Slowest relaxation of a stirred mixture of 4 species

N particles react by
A + C ⇌ A + D, k = 4 forward, 2 back
A + D ⇌ 2B, k = 4 forward, 2 back
B + C ⇌ B + D, k = 2 forward, 1 back
C + D ⇌ 2D, k = 4 forward, 2 back
at rates k·nn′/N, or k·n(n − 1)/N for like reactants. Bound the master equation's least nonzero decay rate Δ, over all compositions, as N → ∞.

All bounds are rounded outwards (lower ones down, upper ones up). The percentage width comes from the printed bounds.

Write dp/dt = −Hp/N. Detailed balance holds at A:B:C:D = 1:2:1:2, so H is similar to a sum of positive terms hᵢⱼ, one for each pair of particles. It conserves n(B) + 2n(C) + 2n(D). Two particles: H = [[4,−2,0], [−4,6,−4], [0,−4,4]] on AC,AD,BB; H = [[2,−1], [−2,1]] on BC,BD; H = [[4,−4], [−4,4]] on CD,DD; and H = 0 on any other pair. So a pair term has norm 10.

Upper bounds. The fractions obey a′ = −4ad + 2b², b′ = 8ad − 4b², c′ = −4ac + 2ad − 2bc + bd − 4cd + 2d², d′ = 4ac − 6ad + 2b² + 2bc − bd + 4cd − 2d². Near an equilibrium, linear observables are eigenfunctions up to an error of order 1/√N, so each nonzero eigenvalue x of the linearized dynamics is at least Δ. Among the species present, its matrix is minus the Jacobian. For absent species it is instead minus the rate matrix of one such particle in that background, which counts as lost when a reaction leaves two of them. A search for equilibria with low x gave these examples. By composition A:B:C:D,
1:0:0:0 has [[0,0,0,0], [0,0,0,0], [0,0,4,−2], [0,0,−4,6]], x²(x − 2)(x − 8) = 0, so Δ ≤ 2.
0:0:1:0 has [[4,0,0,0], [0,2,0,0], [0,0,0,0], [0,0,0,4]], x(x − 2)(x − 4)² = 0, so Δ ≤ 2.
0:0:1:2 has [[8,0,0,0], [0,0,0,0], [0,0,8,−4], [0,0,−8,4]]/3, x²(3x − 8)(x − 4) = 0, so Δ ≤ 8/3.
36:12:1:2 has [[8,−48,0,144], [−16,96,0,−288], [0,0,176,−88], [8,−48,−176,232]]/51, x²(867x² − 8704x + 17600) = 0, so Δ ≤ 2.807.
1:2:1:2 has [[4,−4,0,2], [−8,8,0,−4], [0,0,8,−4], [4,−4,−8,6]]/3, x²(3x − 10)(3x − 16) = 0, so Δ ≤ 10/3.
1:4:4:8 has [[32,−16,0,4], [−64,32,0,−8], [0,0,44,−22], [32,−16,−44,26]]/17, x²(289x² − 2278x + 4400) = 0, so Δ ≤ (67 − √89)/17 ≤ 3.387.

Lower bounds. H² sums products of pair terms that coincide (≥ 0), share one particle (T) or are disjoint (R ≥ 0). If T + tR ≥ κH for n particles and some fixed t, averaging over the n-subsets of N particles gives T + tR(n − 3)/(N − 3) ≥ κH(N − 2)/(n − 2). For large N the left side is at most H², so Δ ≥ κ/(n − 2). For n = 3, κ is the least generalized eigenvalue away from the zero mode. On the classes of connected states on which H acts:
AAC,AAD,ABB: H = [[8,−4,0], [−8,12,−4], [0,−8,4]], T = [[48,−40,8], [−80,88,−24], [32,−48,16]], (κ − 2)(κ − 8) = 0, κ = 2
ABC,ABD,BBB: H = [[6,−3,0], [−6,7,−12], [0,−4,12]], T = [[24,−16,12], [−32,52,−108], [8,−36,96]], 3κ² − 36κ + 92 = 0, κ = (18 − 4√3)/3
ACC,ACD,ADD,BBC,BBD: H = [[8,−2,0,0,0], [−8,14,−8,−4,0], [0,−8,16,0,−4], [0,−4,0,8,−2], [0,0,−8,−4,6]], T = [[32,−24,16,0,0], [−96,176,−168,−48,32], [64,−168,200,48,−48], [0,−48,48,44,−22], [0,64,−96,−44,38]], 6κ⁴ − 153κ³ + 1069κ² − 2580κ + 1920 = 0, κ = 1.416
BCC,BCD,BDD: H = [[4,−1,0], [−4,7,−6], [0,−6,6]], T = [[8,−8,6], [−32,48,−40], [24,−40,34]], 3κ² − 23κ + 16 = 0, κ = (23 − √337)/6
CCD,CDD,DDD: H = [[8,−4,0], [−8,12,−12], [0,−8,12]], T = [[32,−48,48], [−96,176,−192], [64,−128,144]], κ² − 16κ + 16 = 0, κ = 8 − 4√3
So Δ ≥ 0.773.
For n = 4, t = 1, κ is the least generalized eigenvalue away from the zero mode. On the worst classes of connected states on which H acts:
AAAC,AAAD,AABB: H = [[12,−6,0], [−12,18,−4], [0,−12,4]], T + R = [[144,−120,16], [−240,264,−48], [96,−144,32]], (κ − 4)(κ − 16) = 0, κ = 4
AACC,AACD,AADD,ABBC,ABBD,BBBB: H = [[16,−4,0,0,0,0], [−16,24,−12,−4,0,0], [0,−12,28,0,−4,0], [0,−8,0,12,−4,0], [0,0,−16,−8,12,−24], [0,0,0,0,−4,24]], T + R = [[224,−120,48,8,0,0], [−480,616,−512,−104,56,0], [192,−512,720,80,−120,96], [64,−208,160,140,−70,48], [0,224,−480,−140,238,−624], [0,0,64,16,−104,480]], κ = 5.026
ACCC,ACCD,ACDD,ADDD,BBCC,BBCD,BBDD: H = [[12,−2,0,0,0,0,0], [−12,22,−8,0,−4,0,0], [0,−16,28,−18,0,−4,0], [0,0,−12,30,0,0,−4], [0,−4,0,0,12,−2,0], [0,0,−8,0,−8,14,−8], [0,0,0,−12,0,−8,12]], T + R = [[96,−48,16,0,0,0,0], [−288,480,−328,144,−96,32,0], [192,−656,920,−888,96,−128,96], [0,192,−592,888,0,80,−128], [0,−96,48,0,120,−46,16], [0,128,−256,240,−184,226,−164], [0,0,192,−384,64,−164,180]], κ = 3.212
BCCC,BCCD,BCDD,BDDD: H = [[6,−1,0,0], [−6,13,−6,0], [0,−12,16,−15], [0,0,−10,15]], T + R = [[24,−16,6,0], [−96,168,−136,90], [72,−272,370,−360], [0,120,−240,270]], 3κ³ − 101κ² + 770κ − 1152 = 0, κ = 1.980
CCCD,CCDD,CDDD,DDDD: H = [[12,−4,0,0], [−12,20,−12,0], [0,−16,24,−24], [0,0,−12,24]], T + R = [[96,−96,48,0], [−288,480,−432,288], [192,−576,864,−960], [0,192,−480,672]], (κ − 16)(κ² − 40κ + 96) = 0, κ = 20 − 4√19
So Δ ≥ 0.990.

Lower bounds on Δ as n grows. Knabe's version uses only the n-particle gap ε and the pair term's norm, and the other columns are κ/(n − 2):
n | largest matrix | gap ε of H ≥ | Knabe (ε − 10)/(n − 2) | t = 0 | t = 1 | t = 100 | seconds
3 | 5 | 4.227 | none | 0.773 | 0.773 | 0.773 | 0.05
4 | 7 | 5.695 | none | 0.833 | 0.990 | 1.52 | 0.05
5 | 9 | 7.372 | none | 0.880 | 1.18 | 1.84 | 0.06
7 | 15 | 11.17 | 0.234 | 0.950 | 1.49 | 1.982 | 0.09
10 | 26 | 17.27 | 0.908 | 1.01 | 1.74 | 1.9963 | 0.2
15 | 51 | 27.38 | 1.33 | 1.06 | 1.86 | 1.9980 | 0.4
25 | 126 | 47.44 | 1.62 | 1.07 | 1.929 | 1.9989 | 1

So 1.9989 ≤ Δ ≤ 2, a width of 0.055% of the upper bound. A worst state (uncertified) at n = 25, t = 100 has mean composition ≈0:4:96:≈0%, against 0:0:100:0% for the nearest tied best equilibrium above.